An expectation value from energy bounds for a cosh-type well on the line

(a) A particle on the line has H = −d²/dx² + V with V = 2 cosh²x (ħ²/2m = 1). E₀ is its lowest energy. Enclose ⟨cosh²x⟩₀, the average in the eigenstate of energy E₀.
(b) As in (a), with V = 4 cosh²x.
(c) As in (a), with V = 9 cosh²x.

Bounds are rounded outwards (lower ones down, upper ones up). Gaps and percentages come from the rounded numbers as printed.

(a) The ground state has no node, so work among even states. Put y = sech²x ∈ (0, 1], so that y′ = −2y tanh x, tanh²x = 1 − y and V = 2/y.

If H + λO ≥ e, then E₀ + λ⟨O⟩₀ ≥ e. With an upper bound on E₀, each sign of λ bounds ⟨O⟩₀ from one side. Here O = 1/y. Take ψ = (1 − y/2)φ with φ = sech³x, so that ψ′/φ = (5y/2 − 3) tanh x. Averaging over the normalized φ², ⟨yⁿ⁺¹⟩/⟨yⁿ⟩ = 2(n + 3)/(2n + 7), so ⟨1/y⟩ = 5/4, ⟨y⟩ = 6/7, ⟨y²⟩ = 16/21 and ⟨y³⟩ = 160/231. Then
  norm = ⟨1 − y + y²/4⟩ = 1 − 6/7 + 4/21 = 1/3
  kinetic = ⟨9 − 24y + 85y²/4 − 25y³/4⟩ = 9 − 144/7 + 340/21 − 1000/231 = 67/231
  potential = ⟨2/y − 2 + y/2⟩ = 5/2 − 2 + 3/7 = 13/14
and E₀ ≤ (67/231 + 13/14)/(1/3) = 563/154 < 3.656.

For real W(x), integrating ‖ψ′ + Wψ‖² by parts gives H = A†A + U, with A = d/dx + W and U = V + W′ − W². As A†A ≥ 0, H ≥ inf U, and a number lies under U if the difference can be written with no negative term.

With λ = 2, V becomes 4/y. For W = (27/8 − 5y/4) tanh x,
  W′ = 47y/8 − 15y²/4 and W² = 729/64 − 1269y/64 + 10y² − 25y³/16
  U = 4/y − 729/64 + 1645y/64 − 55y²/4 + 25y³/16
  y(U − 97/16) = 4 − 1117y/64 + 1645y²/64 − 55y³/4 + 25y⁴/16 = (y − 3/5)²[(1 − y)(165/16 − 25y/16) + 2031/5632] + (1225/5632)(y − 149/175)² ≥ 0
so H + 2O ≥ 97/16 > 6.062. Hence ⟨O⟩₀ ≥ (97/16 − 563/154)/2 = 2965/2464 > 1.203.

With λ = −1, V becomes 1/y. For W = (7/4 − 2y/3) tanh x,
  W′ = 37y/12 − 2y² and W² = 49/16 − 259y/48 + 25y²/9 − 4y³/9
  U = 1/y − 49/16 + 407y/48 − 43y²/9 + 4y³/9
  y(U − 97/48) = 1 − 61y/12 + 407y²/48 − 43y³/9 + 4y⁴/9 = (y − 1/2)²[(1 − y)(35/9 − 4y/9) + 1/9] + 5y²/144 ≥ 0
so H − O ≥ 97/48 > 2.020. Hence ⟨O⟩₀ ≤ (97/48 − 563/154)/(−1) = 6043/3696 < 1.636.

So 1.203 ≤ ⟨cosh²x⟩₀ ≤ 1.636, a gap of 70% of the observable's standard deviation (0.621). Numerically (uncertified) ⟨cosh²x⟩₀ ≈ 1.3590. On the same scale the lower bound misses it by 25%, and the upper by 45%.

(b) Put y = sech²x ∈ (0, 1], so that y′ = −2y tanh x, tanh²x = 1 − y and V = 4/y.

Take ψ = (1 − y/2)φ with φ = sech⁴x, so that ψ′/φ = (3y − 4) tanh x. Averaging over the normalized φ², ⟨yⁿ⁺¹⟩/⟨yⁿ⟩ = 2(n + 4)/(2n + 9), so ⟨1/y⟩ = 7/6, ⟨y⟩ = 8/9, ⟨y²⟩ = 80/99 and ⟨y³⟩ = 320/429. Then
  norm = ⟨1 − y + y²/4⟩ = 1 − 8/9 + 20/99 = 31/99
  kinetic = ⟨16 − 40y + 33y² − 9y³⟩ = 16 − 320/9 + 80/3 − 960/143 = 512/1287
  potential = ⟨4/y − 4 + y⟩ = 14/3 − 4 + 8/9 = 14/9
and E₀ ≤ (512/1287 + 14/9)/(31/99) = 2514/403 < 6.239. That decimal is used below.

With λ = 2, V becomes 6/y. For W = (65/16 − 3y/2) tanh x,
  W′ = 113y/16 − 9y²/2 and W² = 4225/256 − 7345y/256 + 231y²/16 − 9y³/4
  U = 6/y − 4225/256 + 9153y/256 − 303y²/16 + 9y³/4
  y(U − 137/16) = 6 − 6417y/256 + 9153y²/256 − 303y³/16 + 9y⁴/4 = (1 − y)[(y − 2/3)²(215/16 − 9y/4) + (1/4)(y − 1/3)² + 13y/768] ≥ 0
so H + 2O ≥ 137/16 > 8.562. Hence ⟨O⟩₀ ≥ (137/16 − 6.239)/2 = 4647/4000 > 1.161.

With λ = −1, V becomes 3/y. For W = (17/6 − y) tanh x,
  W′ = 29y/6 − 3y² and W² = 289/36 − 493y/36 + 20y²/3 − y³
  U = 3/y − 289/36 + 667y/36 − 29y²/3 + y³
  y(U − 24/5) = 3 − 2309y/180 + 667y²/36 − 29y³/3 + y⁴ = (y − 5/8)²[(1 − y)(89/12 − y) + 115/576] + (917/36864 − 113y/5760) ≥ 0
so H − O ≥ 24/5 = 4.8. Hence ⟨O⟩₀ ≤ (24/5 − 6.239)/(−1) = 1439/1000 = 1.439.

So 1.161 ≤ ⟨cosh²x⟩₀ ≤ 1.439, a gap of 67% of the observable's standard deviation (0.416). Numerically (uncertified) ⟨cosh²x⟩₀ ≈ 1.2523. On the same scale the lower bound misses it by 22%, and the upper by 45%.

(c) Put y = sech²x ∈ (0, 1], so that y′ = −2y tanh x, tanh²x = 1 − y and V = 9/y.

Take ψ = (1 − y/2)φ with φ = sech⁵x, so that ψ′/φ = (7y/2 − 5) tanh x. Averaging over the normalized φ², ⟨yⁿ⁺¹⟩/⟨yⁿ⟩ = 2(n + 5)/(2n + 11), so ⟨1/y⟩ = 9/8, ⟨y⟩ = 10/11, ⟨y²⟩ = 120/143 and ⟨y³⟩ = 112/143. Then
  norm = ⟨1 − y + y²/4⟩ = 1 − 10/11 + 30/143 = 43/143
  kinetic = ⟨25 − 60y + 189y²/4 − 49y³/4⟩ = 25 − 600/11 + 5670/143 − 1372/143 = 73/143
  potential = ⟨9/y − 9 + 9y/4⟩ = 81/8 − 9 + 45/22 = 279/88
and E₀ ≤ (73/143 + 279/88)/(43/143) = 4211/344 < 12.2413. That decimal is used below.

With λ = 4, V becomes 13/y. For W = (23/4 − 2y) tanh x,
  W′ = 39y/4 − 6y² and W² = 529/16 − 897y/16 + 27y² − 4y³
  U = 13/y − 529/16 + 1053y/16 − 33y² + 4y³
  y(U − 67/4) = 13 − 797y/16 + 1053y²/16 − 33y³ + 4y⁴ = (1 − y)[(y − 3/4)²(23 − 4y) + (1/16)(1 − y)] ≥ 0
so H + 4O ≥ 67/4 = 16.75. Hence ⟨O⟩₀ ≥ (67/4 − 12.2413)/4 = 45087/40000 > 1.127.

With λ = −2, V becomes 7/y. For W = (22/5 − 49y/30) tanh x,
  W′ = 23y/3 − 49y²/10 and W² = 484/25 − 506y/15 + 15337y²/900 − 2401y³/900
  U = 7/y − 484/25 + 207y/5 − 19747y²/900 + 2401y³/900
  y(U − 293/30) = 7 − 4369y/150 + 207y²/5 − 19747y³/900 + 2401y⁴/900 = (1 − y)[(y − 2/3)²(21217/1350 − 2401y/900) + 91/6075 + 19y/1350] ≥ 0
so H − 2O ≥ 293/30 > 9.766. Hence ⟨O⟩₀ ≤ (293/30 − 12.2413)/(−2) = 74239/60000 < 1.238.

So 1.127 ≤ ⟨cosh²x⟩₀ ≤ 1.238, a gap of 42% of the observable's standard deviation (0.264). Numerically (uncertified) ⟨cosh²x⟩₀ ≈ 1.1674. On the same scale the lower bound misses it by 15%, and the upper by 27%.